A ground-state bootstrap for a spin-½ chain with YXY, XX and Z terms

Each site n ∈ ℤ has a spin ½, with Pauli matrices Xₙ, Yₙ, Zₙ, and

H = Σₙ [−YₙXₙ₊₁Yₙ₊₂ + 0.5 XₙXₙ₊₁ − 0.5 Zₙ].

Without a trial state, bound ⟨XₙXₙ₊₁⟩ and the energy per site, e, in every translation-invariant ground state.

Bounds are rounded outwards (lower ones down, upper ones up). Widths and percentages come from the printed bounds.

A ground state is stationary and no local operator A can lower its energy, so ⟨[H, A]⟩ = 0 and ⟨A†[H, A]⟩ ≥ 0. Here

[H, Xₙ] = 2i(−0.5Yₙ + Yₙ₋₂Xₙ₋₁Zₙ + ZₙXₙ₊₁Yₙ₊₂),
[H, Yₙ] = 2i(0.5Xₙ + 0.5Xₙ₋₁Zₙ + 0.5ZₙXₙ₊₁ − Yₙ₋₁ZₙYₙ₊₁),
[H, Zₙ] = 2i(−0.5Xₙ₋₁Yₙ − 0.5YₙXₙ₊₁ − Yₙ₋₂Xₙ₋₁Xₙ + Yₙ₋₁YₙYₙ₊₁ − XₙXₙ₊₁Yₙ₊₂).

A semidefinite program over locally translation-invariant density matrices on four spins gives only ⟨XₙXₙ₊₁⟩ ≥ −1. Each line adds one equation, or the real part of one inequality, rescaled and with its strings translated to the origin. It was picked for its gain and brevity, from up to 12 violated ones tried at that step. Its value at the previous optimum and the program's new bound follow.
- A = X₁Y₂: ⟨Z₁ + X₁X₂ − Y₁Y₂ + X₁Z₂X₃ + 2Y₁X₂Z₃Y₄⟩ = 0 (was −1.00), and now ⟨XₙXₙ₊₁⟩ ≥ −0.916.
- A = Y₁X₂: ⟨Z₁ + X₁X₂ − Y₁Y₂ + X₁Z₂X₃ + 2Y₁Z₂X₃Y₄⟩ = 0 (was −0.56), and now ⟨XₙXₙ₊₁⟩ ≥ −0.905.
- A = Y₁Z₂: ⟨X₁Z₂ + 2Y₁Y₂ + X₁Z₂Z₃ − Y₁Y₂X₃ − 2Y₁X₂X₃Y₄⟩ = 0 (was −0.61), and now ⟨XₙXₙ₊₁⟩ ≥ −0.896.
- A = X₁ − 2X₂ − iY₂: ⟨7Z₁ − X₁X₂ + Y₁Y₂ + X₁Z₂X₃ + 22Y₁X₂Y₃ − 2Y₁X₂Z₃Y₄⟩ ≥ 4 (was 2.00), and now ⟨XₙXₙ₊₁⟩ ≥ −0.894.

Starting afresh from ⟨XₙXₙ₊₁⟩ ≤ 1:
- A = 3Y₁ − iZ₁X₂: ⟨5Z₁ − 10X₁X₂ − 3X₁X₃ + 12Y₁X₂Y₃⟩ ≥ 3 (was −13.00), and now ⟨XₙXₙ₊₁⟩ ≤ 0.527.
- A = X₂ + 2iY₂ + X₁Z₂: ⟨7Z₁ − 11X₁X₂ − Y₁Y₂ − 4X₁X₃ + X₁Z₂X₃ + 18Y₁X₂Y₃ + 2Y₁X₂Z₃Y₄⟩ ≥ 8 (was 6.68), and now ⟨XₙXₙ₊₁⟩ ≤ 0.486.
- A = Y₁X₂: ⟨Z₁ + X₁X₂ − Y₁Y₂ + X₁Z₂X₃ + 2Y₁Z₂X₃Y₄⟩ = 0 (was 0.72), and now ⟨XₙXₙ₊₁⟩ ≤ 0.448.
- A = Y₁: ⟨X₁ + X₁Z₂ + Z₁X₂ − 2Y₁Z₂Y₃⟩ = 0 (was −0.39), and now ⟨XₙXₙ₊₁⟩ ≤ 0.440.

Starting afresh from e ≤ 1.160:
- A = Y₁ − iZ₁X₂: ⟨Z₁ − 2X₁X₂ − X₁X₃ + 4Y₁X₂Y₃⟩ ≥ 1 (was −5.45), and now e ≤ 0.091.
- A = 2X₁Y₂ + 2iY₁Y₂ + iZ₁Z₂: ⟨9Z₁ − 8X₁X₂ − Y₁Y₂ − 4Z₁Z₂ + 4X₁X₃ − X₁Z₂X₃ + 14Y₁X₂Y₃ + 4Z₁X₂X₃ − 2Y₁Z₂X₃Y₄⟩ ≥ 4 (was −7.78), and now e ≤ −0.095.
- A = 2X₁ + 2iY₁ + Z₁X₂: ⟨11Z₁ − 12X₁X₂ − 2Y₁Y₂ − 4X₁X₃ + 2X₁Z₂X₃ + 30Y₁X₂Y₃ + 4Y₁Z₂X₃Y₄⟩ ≥ 12 (was 4.01), and now e ≤ −0.244.

The state may be averaged over complex conjugation and over the Pauli strings that commute with H, which settles many equations. With the remaining ones that fit the window (for single strings A within it), and the inequalities of all A on k adjacent spins, the bounds are as follows. Widths are those of e, relative to the estimate |e| ≈ 1.07609 from the trial state below.

spins | k | equations | ⟨XₙXₙ₊₁⟩ | e | width / |e| | time
3 | 1 | 1 | −0.994 to 0.648 | −1.186 to −0.256 | 86% | 0.06 s
4 | 2 | 6 | −0.869 to 0.341 | −1.164 to −0.378 | 73% | 0.1 s
5 | 3 | 28 | −0.601 to −0.043 | −1.0930 to −0.759 | 31% | 1 s
6 | 3 | 120 | −0.521 to −0.067 | −1.085 to −0.833 | 23% | 23 s

A matrix-product state of bond dimension 32 has ⟨XₙXₙ₊₁⟩ = −0.1378 and proves e ≤ −1.07609. On five spins:

conditions | ⟨XₙXₙ₊₁⟩
equations only | −0.815 to 0.846
equations, k = 1 | −0.815 to 0.350
equations, k = 2 | −0.815 to 0.226
equations, k = 3 | −0.601 to −0.043
e ≤ −1.07609 only | −0.353 to −0.077
equations, k = 3, e ≤ −1.07609 | −0.283 to −0.118

The interval from commutators, of width 0.558, is 2.0 times wider than the one from the trial energy, of width 0.276. On five spins positivity alone gives e ≥ −1.0936, and commutators raise that to −1.0930, closing about 3% of its gap to −1.07609. Without a trial state, the best bounds are −0.521 ≤ ⟨XₙXₙ₊₁⟩ ≤ −0.067 and −1.085 ≤ e ≤ −0.833. They come from the first table's row for six spins. The programs' certificates are not printed.